Exactly solvable pieces for the SU(6) Heisenberg model on the J₁–J₂ diamond lattice, J = (1, 2/3)

SU(6) spins, each with six colours, sit on the infinite J₁–J₂ diamond lattice. Its 3D cell has two sites (A1, A2), and A2(1,0,0) is A2 shifted by (1,0,0) cells. Each cell's 16 bonds form two symmetry classes:
class 1, J₁ = 1: A1–A2, A1–A2(1,0,0), A1–A2(0,1,0), A1–A2(0,0,−1) (first neighbours, making a connected net)
class 2, J₂ = 2/3: A1–A1(1,0,0), A1–A1(0,1,0), A1–A1(0,0,1), A1–A1(1,−1,0), A1–A1(1,0,1), A1–A1(0,1,1), A2–A2(1,0,0), A2–A2(0,1,0), A2–A2(0,0,1), A2–A2(1,−1,0), A2–A2(1,0,1), A2–A2(0,1,1) (second neighbours, making separate nets)
H = Σ J Pᵢⱼ counts each bond once, and Pᵢⱼ swaps two sites' colours. Bound the ground-state energy per site, e.

Decimal bounds are rounded outwards (lower ones down, upper ones up). Gaps and percentages come from the printed numbers.

Let pₖ be the mean of ⟨P⟩ over class k. The classes have 2 and 6 bonds per site, so e = 2p₁ + 4p₂. An operator inequality on a small piece, averaged over its symmetry copies, constrains p₁ and p₂ in any state. Minimizing e under such constraints gives a lower bound. A piece's sites are numbered as listed. The sum C of all swaps within a set equals Σ (column − row) over the boxes of its Young diagram, which has at most six rows, and subsets' diagrams combine by the Littlewood–Richardson rule. Diagrams are given by row lengths, in the order of the C terms.

Single bonds allow −1 ≤ p₁, p₂ ≤ 1, so e ≥ −6, with the optimum p = (−1, −1).

Stars.
(a) On the 16-arm star {A1, A2, A1(1,0,0), A1(−1,0,0), A1(0,1,0), A1(0,−1,0), A1(0,0,1), A1(0,0,−1), A2(1,0,0), A2(0,1,0), A2(0,0,−1), A1(1,−1,0), A1(−1,1,0), A1(1,0,1), A1(−1,0,−1), A1(0,1,1), A1(0,−1,−1)}, the sum of the 16 swaps = C(1…17) − C(2…17) has minimum −5, at [4,3⁴,1] [4,3⁴] (C = −17, −12), [4,4,3,3,2,1] [4,4,3,3,2] (C = −13, −8), [4³,2,2,1] [4³,2,2] (C = −11, −6) and others, and next −4. Its four class-1 and twelve class-2 bonds give 4p₁ + 12p₂ ≥ −5, which the last optimum's −16 violates.
By p₁ ≥ −1 and (a), e = (2/3)p₁ + (1/3)(4p₁ + 12p₂) ≥ −2/3 − 5/3 = −7/3, now at p = (−1, −1/12).

Simplices gain nothing, as p = (−1, −1/12) still satisfies all 4 inequalities kept for these pieces, which aren't listed here.

Complete multipartite pieces.
(b) On the complete bipartite graph of 2 + 5 sites {A1, A1(1,0,0), A1(0,1,0), A1(0,0,−1), A2(1,0,0), A1(1,−1,0), A1(1,0,1)}, P₁₃+P₁₄+P₁₅+P₁₆+P₁₇+P₂₃+P₂₄+P₂₅+P₂₆+P₂₇ = C(1…7) − C(3…7) − C(1,2) has minimum −8, at [2,1⁵] [2,1³] [1,1] (C = −14, −5, −1), and next −6, for example at [2,2,1³] [2,2,1] [1,1] (C = −9, −2, −1). Its bonds 1–5, 2–5 (class 1) and 1–3, 1–4, 1–6, 1–7, 2–3, 2–4, 2–6, 2–7 (class 2) give 2p₁ + 8p₂ ≥ −8, which the last optimum's −8/3 satisfies.
They gain nothing, as p = (−1, −1/12) still satisfies all 5 inequalities kept for these pieces. The others aren't listed here.

Pieces with weighted inner bonds.
(c) On the 5-site simplex {A1, A2, A2(1,0,0), A2(0,1,0), A2(0,0,−1)}, 4(P₁₂+P₁₃+P₁₄+P₁₅) − (P₂₃+P₂₄+P₂₅+P₃₄+P₃₅+P₄₅) = 4C(1…5) − 5C(2…5) has minimum −10, at [1⁵] [1⁴] (C = −10, −6), [2,1³] [2,1,1] (C = −5, −2), [3,1,1] [3,1] (C = 0, 2) and others, and next −8. Its bonds 1–2, 1–3, 1–4, 1–5 (class 1) and 2–3, 2–4, 2–5, 3–4, 3–5, 4–5 (class 2), counted with their weights, give 16p₁ − 6p₂ ≥ −10, which the last optimum's −31/2 violates.
By (a) and (c), e = (19/54)(4p₁ + 12p₂) + (1/27)(16p₁ − 6p₂) ≥ −95/54 − 10/27 = −115/54, now at p = (−25/36, −5/27).

Trial states give upper bounds.
A group of n sites, antisymmetrized in n colours, has P = −1 inside. Between groups of n and m sites with s colours in common, ⟨P⟩ = s/(nm).
Colour {A1, A2, A2(1,0,0), A2(0,1,0), A2(0,0,−1)} with 1,2,3,4,5 and {A1(0,0,1), A2(0,0,1), A1(−1,0,1), A1(0,−1,1), A1(0,0,2)} with 1,2,3,4,6, and repeat by (1,0,2), (1,−1,−1) and (0,2,1). Then p₁ = (8 × (−1) + 12 × 4/25)/20 = −38/125 and p₂ = (12 × (−1) + 24 × 4/25 + 24 × 1/5)/60 = −7/125, so e ≤ −104/125 = −0.832.
Colour {A1, A1(0,1,0), A2(0,1,0), A1(−1,1,0), A1(0,1,1), A2(−1,2,0)} with 1,2,3,4,5,6 and {A2, A1(−1,0,0), A1(0,0,1), A2(0,0,1), A2(1,0,1), A2(0,1,1)} with 1,2,3,4,5,6, and repeat by (1,0,2), (1,−1,−1) and (0,2,0). Then p₁ = (10 × (−1) + 14 × 1/6)/24 = −23/72 and p₂ = (14 × (−1) + 58 × 1/6)/72 = −13/216, so e ≤ −95/108 < −0.8796.
Random colours have e = 1, and the second state gains 203/108 on that.

Each row keeps the pieces above it, except in the last column. Gaps run from the exact fractions above to the −95/108 of the second state, relative to that gain.
pieces added | inequalities kept for these pieces (the strongest for each left side) | e ≥ | gap | e ≥ from these and single bonds
single bonds | 4 | −6.0000 | 272% | −6.0000
stars | 4 | −2.3334 | 77% | −2.3334
simplices | 4 | −2.3334 | 77% | −6.0000
complete multipartite pieces | 5 | −2.3334 | 77% | −4.4445
pieces with weighted inner bonds | 76 | −2.1297 | 67% | −4.2440
The last column also rests on:
  6p₁ + 6p₂ ≥ −8, from equal weights on the complete bipartite graph of 2 + 6 sites {A1, A2, A1(−1,0,0), A1(0,−1,0), A1(0,0,1), A2(1,0,0), A2(0,1,0), A2(0,0,−1)}
  4p₁ + 13p₂ ≥ −13, from weights 2 (1–3, 1–4, 1–5, 1–6, 1–7, 2–3, 2–4, 2–5, 2–6, 2–7) and −3 (1–2) on the 7-site piece {A1, A1(1,0,0), A1(0,1,0), A1(0,0,−1), A2(1,0,0), A1(1,−1,0), A1(1,0,1)}
  5p₁ + 6p₂ ≥ −7, from weights 1 (1–3, 1–4, 1–5, 1–6, 1–7, 1–8, 2–3, 2–4, 2–5, 2–6, 2–7, 2–8) and −1 (1–2) on the 8-site piece {A1, A2, A1(−1,0,0), A1(0,−1,0), A1(0,0,1), A2(1,0,0), A2(0,1,0), A2(0,0,−1)}
  for complete multipartite pieces, e = (1/3)(2p₁ + 8p₂) + (2/9)(6p₁ + 6p₂) ≥ −8/3 − 16/9 = −40/9
  for pieces with weighted inner bonds, e = (8/41)(4p₁ + 13p₂) + (10/41)(5p₁ + 6p₂) ≥ −104/41 − 70/41 = −174/41
Of the inequalities kept in all rows together, 83 aren't printed above, as no bound in the table needs them.

So −2.1297 ≤ e ≤ −0.8796. The second state leaves slack 3 in (a) and 21/4 in (c). Multiplied by 19/54 and 1/27, that is 84% and 16% of the gap of 5/4. With e ≤ −95/108, single bonds and the lettered inequalities force p₁ ≥ −0.695; −0.750 ≤ p₂ ≤ 0.078.

Varying J₂ alone also uses:
  12p₂ ≥ −5, from equal weights on the twelve-arm star {A1, A1(1,0,0), A1(−1,0,0), A1(0,1,0), A1(0,−1,0), A1(0,0,1), A1(0,0,−1), A1(1,−1,0), A1(−1,1,0), A1(1,0,1), A1(−1,0,−1), A1(0,1,1), A1(0,−1,−1)}
The bound is then a broken line:
J₂ | optimal p | e ≥
0 to 1 | (−25/36, −5/27) | −25/18 − (10/9)J₂
1 to 2 | (0, −5/12) | −(5/2)J₂